An infinite buckled honeycomb sheet of SrTe, with a cell of 9.4 bohr and model ions

The sheet has two axes of 9.4 bohr at 120°, and each cell holds Sr at (1/3, 2/3, 0.9) and Te at (2/3, 1/3, −0.9), given as two fractions of those axes and a height z in bohr. The atoms are clamped model ions, with Z = 2, r_c = 1.95 for Sr, and Z = 6, r_c = 1 for Te. They repel as point charges, and attract an electron by −Z[erf(2r/r_c + 2) + erf(2r/r_c − 2)]/2r. Electrons, N = 8 per cell, move in all of three-dimensional space with kinetic energy p²/2 and repulsion 1/r (atomic units). Bound the ground-state energy per cell, e, in the limit of large periodic supercells. Then do the same for a second geometry (checkerboard sheet), with N = 8. That sheet has two perpendicular axes of 8.3 bohr, and each cell holds Sr at (0, 0, 0) and Te at (1/2, 1/2, 0), given as two fractions of those axes and a height z in bohr.

Bounds are rounded outwards (lower ones down, upper ones up). Gaps, percentages and bounds on energy differences come from the printed numbers.

From below. Replace the repulsion by erf(r/s)/r with s = 1.8, which is smaller and has a positive Fourier transform. Its energy then lies above its tangent at any reference charge (Onsager). Neutralize each ion by Gaussian clouds ∝ exp(−r²/w²), with the charges Sr 2 (w = 3.9); Te 6 (w = 1.8). The electrons become independent, and a cloud of charge q adds q erf(r/√(w² + s²))/r to its ion's potential, which makes it short-ranged:

r | 0.5 | 1 | 2 | 3 | 5
Sr | 0.45 | 0.35 | −0.039 | −0.17 | −0.040
Te | 1.7 | −0.47 | −0.79 | −0.19 | −0.0066

The constants per cell are −N/(s√π) = −2.508 for the electrons' self-energy, −6.904 for the clouds', and 0.551 from the leftover repulsions Σqq′ erfc(d/√(w² + w′² + s²))/d between sites at distance d. They come from these pairs, at unrounded d:

pair | d | number per cell | energy
Sr–Te | 5.718 | 3 | 0.520
Sr–Sr | 9.400 | 3 | 0.028
Sr–Te | 11.00 | 3 | 0.003
others | – | – | 0.0003

Neumann walls can only lower the levels, so cut space at a centred slab of thickness 13. Outside it the potential exceeds −0.026, so nothing there lies below the Fermi level, −0.154. Each screened ion's potential is negative from the walls on, so adding its mirror images lowers the potential inside and makes it periodic. Those bands are certified with 1922 cosine and plane waves, where a Schur complement for the others costs 0.0038, and on 100 k-points, where concavity in k costs 0.0079. With both allowances they sum to at least −2.014, and the occupied ones, with all but the farthest waves' part of that complement, are:

band | near k = 0 | sampled range | electrons | energy
1 | −0.488 | −0.488 to −0.483 | 2 | −0.970
2 | −0.166 | −0.199 to −0.166 | 2 | −0.377
3 | −0.162 | −0.185 to −0.162 | 2 | −0.344
4 | −0.162 | −0.163 to −0.154 | 2 | −0.315
The energies total −2.006. Concavity, the farthest waves and rounding take off another 0.008.

From above. Take Bloch orbitals that vanish on the walls (1783 waves, periodic parts frozen around each of 36 k-points). Confining the electric field to the slab can only raise its energy (Thomson), which bounds the electrostatics by an Ewald sum over mirror images, whose cores only repel. The freezing damps exchange at separation r by no more than a factor 1 − (r/26)², and what lies beyond is negative and dropped.

trial state | kinetic | ions and Hartree ≤ | exchange ≤ | e ≤ | time
unpolarized | 2.787 | −9.682 | −2.012 | −8.90 | 30 s

The lower bound depends on the clouds as follows, each with its own s. The sums list the three constants in the order above, and gaps are relative to the trial state's exchange energy.

clouds | s | constants + bands | e ≥ | gap to −8.90, over 2.012 | time
points (w = 0) | 2.6 | −1.736 − 8.680 + 0.012 − 1.574 | −11.98 | 153% | 18 s
Sr 2 (w = 3.9); Te 6 (w = 1.8) | 1.8 | −2.508 − 6.904 + 0.551 − 2.014 | −10.88 | 98% | 19 s
Sr 2 (w = 3.8); Te 6 (w = 1.8) | 1.8 | −2.508 − 6.913 + 0.512 − 1.966 | −10.88 | 98% | 19 s

At fixed clouds, s trades two losses, measured here in the best trial state: the dropped repulsion erfc(r/s)/r, mirror images included, and the energy of the density's fluctuations about its mean.

s | dropped repulsion | fluctuations | constants + bands | e ≥
0.81 | 0.174 | 3.71 | −5.572 − 8.008 + 0.428 − 0.409 | −13.57
1.3 | 0.445 | 1.79 | −3.472 − 7.504 + 0.477 − 0.823 | −11.33
1.8 | 0.833 | 1.01 | −2.508 − 6.904 + 0.551 − 2.014 | −10.88
2.2 | 1.20 | 0.689 | −2.052 − 6.417 + 0.628 − 3.221 | −11.07
2.7 | 1.70 | 0.457 | −1.672 − 5.841 + 0.749 − 4.806 | −11.57

The walls can also be moved in. The spreads are the electrons' uncertified rms z.

slab | potential outside ≥ | e ≥ (Neumann) | spread | e ≤ (Dirichlet) | spread
9 | −0.15 | −10.97 | 1.77 | −8.79 | 1.61
11 | −0.062 | −10.89 | 1.74 | −8.88 | 1.72
13 | −0.026 | −10.88 | 1.72 | −8.90 | 1.78

So −10.88 ≤ e ≤ −8.90, a gap of 0.248 per electron. Per cell it is 98% of the trial exchange energy and 22% of the upper bound's size. Narrowing the slab to 9 costs 0.09 below and 0.11 above. At s = 1.8 the two losses make up 42.1% and 51.0% of the gap, and the band sum's allowances 0.6%, which leaves 6.3% for the rest.

The second sheet. With s = 1.8 and the clouds Sr 2 (w = 3.7); Te 6 (w = 1.8), the pair terms include 0.528 from 4 Sr–Te at 5.869, 0.033 from 2 Sr–Sr at 8.300, 0.001 from 2 Te–Te at 8.300 and 0.002 from 2 Sr–Sr at 11.74. In a slab of 11, the floor outside is −0.026 and the bands fill to −0.142:

band | parity | near k = 0 | sampled range | electrons | energy
1 | even in z | −0.492 | −0.492 to −0.478 | 2 | −0.970
2 | even in z | −0.162 | −0.216 to −0.162 | 2 | −0.399
3 | even in z | −0.161 | −0.206 to −0.155 | 2 | −0.347
4 | odd in z | −0.168 | −0.168 to −0.142 | 2 | −0.309
The energies total −2.025. Concavity, the farthest waves and rounding take off another 0.013.

trial state | kinetic | ions and Hartree ≤ | exchange ≤ | e ≤ | time
unpolarized | 2.879 | −9.729 | −2.055 | −8.90 | 7 s

clouds | s | constants + bands | e ≥ | gap to −8.90, over 2.055 | time
points (w = 0) | 2.6 | −1.736 − 8.680 + 0.012 − 1.593 | −12.00 | 151% | 2 s
Sr 2 (w = 3.7); Te 6 (w = 1.8) | 1.8 | −2.508 − 6.923 + 0.564 − 2.038 | −10.91 | 98% | 2 s

s | dropped repulsion | fluctuations | constants + bands | e ≥
0.81 | 0.182 | 3.68 | −5.572 − 8.029 + 0.418 − 0.398 | −13.59
1.3 | 0.466 | 1.76 | −3.472 − 7.524 + 0.475 − 0.836 | −11.36
1.8 | 0.877 | 0.987 | −2.508 − 6.923 + 0.564 − 2.038 | −10.91
2.2 | 1.27 | 0.671 | −2.052 − 6.434 + 0.660 − 3.266 | −11.10
2.7 | 1.81 | 0.443 | −1.672 − 5.857 + 0.813 − 4.896 | −11.62

slab | potential outside ≥ | e ≥ (Neumann) | spread | e ≤ (Dirichlet) | spread
7 | −0.23 | −11.27 | some at the floor | −8.61 | 1.30
9 | −0.075 | −10.95 | 1.56 | −8.85 | 1.46
11 | −0.026 | −10.91 | 1.54 | −8.90 | 1.55

So −10.91 ≤ e ≤ −8.90, a gap of 0.251 per electron. Per formula unit, the second energy minus the first lies between −2.01 and 1.98, and the upper bounds agree to these digits.